Heisenberg network of five spins with a mode that stretches two bonds

With Pauli matrices X, Y, Z, and no cut-off on the quanta, whose energy is the unit,
H = h + a†a + gV(a + a†), g = 0.2,
h = 0.25(X₁X₂ + Y₁Y₂ + Z₁Z₂ + X₂X₃ + Y₂Y₃ + Z₂Z₃ + X₂X₄ + Y₂Y₄ + Z₂Z₄ + X₂X₅ + Y₂Y₅ + Z₂Z₅ + X₃X₄ + Y₃Y₄ + Z₃Z₄ + X₃X₅ + Y₃Y₅ + Z₃Z₅ + X₄X₅ + Y₄Y₅ + Z₄Z₅),
V = X₂X₄ + Y₂Y₄ + Z₂Z₄ + X₃X₅ + Y₃Y₅ + Z₃Z₅.
Enclose the lowest energy E.

Bounds, which may include a small safety margin, are rounded outwards (lower ones down, upper ones up). Gaps come from the printed numbers.

h has the lowest level −1.750. With |A|² = A†A, dropping |a + gV|² leaves h − 0.04V² ≥ −3.040, where
V² = 6 − 2(X₂X₄ + Y₂Y₄ + Z₂Z₄ + X₃X₅ + Y₃Y₅ + Z₃Z₅) + 2(X₂X₃X₄X₅ + X₂Y₃X₄Y₅ + X₂Z₃X₄Z₅ + Y₂X₃Y₄X₅ + Y₂Y₃Y₄Y₅ + Y₂Z₃Y₄Z₅ + Z₂X₃Z₄X₅ + Z₂Y₃Z₄Y₅ + Z₂Z₃Z₄Z₅).
The bound ignores the commutators
C = [h, V] = −0.5i(X₁Y₂Z₄ − X₁Z₂Y₄ − Y₁X₂Z₄ + Y₁Z₂X₄ + Z₁X₂Y₄ − Z₁Y₂X₄),
D = [V, C] = −2(X₁X₂ + Y₁Y₂ + Z₁Z₂ − X₁X₄ − Y₁Y₄ − Z₁Z₄),
C†C = 1.5 − 0.5(X₁X₂ + Y₁Y₂ + Z₁Z₂ + X₁X₄ + Y₁Y₄ + Z₁Z₄ + X₂X₄ + Y₂Y₄ + Z₂Z₄).

Eigenstates have ⟨[H, Va]⟩ = ⟨(C − V)a − gV²⟩ = 0. Adding cg times this and its adjoint turns the square into |a + g(1 − c)V − gcC|², and leaves h − g²[(1 + c²)V² − c(1 − c)D + c²C†C]. Its lowest level, a lower bound on E for any c, is at least −3.039 at c = 0.01, −3.038 at 0.02, −3.038 at 0.03, −3.038 at 0.05 and −3.045 at 0.1 (near the best of eleven values tried, 10 ms in all). For c = 0.03 the operator is
h − 0.040036V² + 0.001164D − 0.000036C†C = −0.24027 + 0.24769(X₁X₂ + Y₁Y₂ + Z₁Z₂) + 0.002346(X₁X₄ + Y₁Y₄ + Z₁Z₄) + 0.25(X₂X₃ + Y₂Y₃ + Z₂Z₃ + X₂X₅ + Y₂Y₅ + Z₂Z₅ + X₃X₄ + Y₃Y₄ + Z₃Z₄ + X₄X₅ + Y₄Y₅ + Z₄Z₅) + 0.33009(X₂X₄ + Y₂Y₄ + Z₂Z₄) + 0.330072(X₃X₅ + Y₃Y₅ + Z₃Z₅) − 0.080072(X₂X₃X₄X₅ + X₂Y₃X₄Y₅ + X₂Z₃X₄Z₅ + Y₂X₃Y₄X₅ + Y₂Y₃Y₄Y₅ + Y₂Z₃Y₄Z₅ + Z₂X₃Z₄X₅ + Z₂Y₃Z₄Y₅ + Z₂Z₃Z₄Z₅).

The adiabatic bound works with the coordinate q = (a + a†)/2 instead. The zero-point energy of an oscillator of frequency κ gives a†a ≥ (1 − κ²)q² − (1 − κ)/2, and what is left can be minimized at each q. The lowest level of h + 0.4qV is concave in q, so it lies above its chords, and its slope is at most 2.4 in size. At q = −1.4, −1.2, …, 1.4 it is at least −2.8, −2.644, −2.489, −2.335, −2.183, −2.034, −1.889, −1.751, −2.167, −2.606, −3.059, −3.52, −3.986, −4.456, −4.927. With κ = 0.15 the worst piece is −1.63 − 2.355q + 0.9775q² − 0.425, at q ≈ 1.205, so E ≥ −3.474. A finer and wider grid gives −3.473 at κ = 0.15, and a coherent state at q = 1.2 gives E ≤ −3.015.

Ritz gives −2.439 with 1 quantum, −2.764 with 2, −2.985 with 4 and −3.02179 with 8. From below, E ≥ x if every 32×32 pivot Fₙ = h + n − x − (n + 1)g²VFₙ₊₁⁻¹V is positive, where a completed square shows Fₙ ≥ n/2 for large n. With that and Ritz at 21 quanta, E is in [−3.0219014, −3.0219013] (60 ms). Relative to the shift from h's level (≈ 1.27) the gaps are 1.4% (square), 1.3% (commutator) and 36% (adiabatic).

uncertified means | h | V² | D | C†C
lowest level at c = 0 | −1.66 | 34.39 | 3.03 | 3.00
at c = 0.03 | −1.66 | 34.44 | 2.98 | 3.00
Ritz state, with ⟨a†a⟩ ≈ 1.4 | −1.64 | 34.81 | 2.54 | 3.00

As g varies, with the lower bounds on the left:
g | square | commutator (c) | adiabatic (κ) | E | coherent state
0.05 | −1.822 | −1.821 (0.1) | −2.028 (0.75) | [−1.818, −1.817] | −1.814
0.1 | −2.047 | −2.045 (0.05) | −2.379 (0.5) | [−2.036, −2.035] | −2.026
0.15 | −2.449 | −2.446 (0.05) | −2.847 (0.3) | [−2.432, −2.431] | −2.422
0.2 | −3.040 | −3.038 (0.03) | −3.473 (0.15) | [−3.022, −3.021] | −3.015
0.3 | −4.795 | −4.793 (0.02) | −5.262 (0.1) | [−4.781, −4.780] | −4.778
0.4 | −7.294 | −7.293 (0.01) | −7.773 (0.05) | [−7.284, −7.283] | −7.282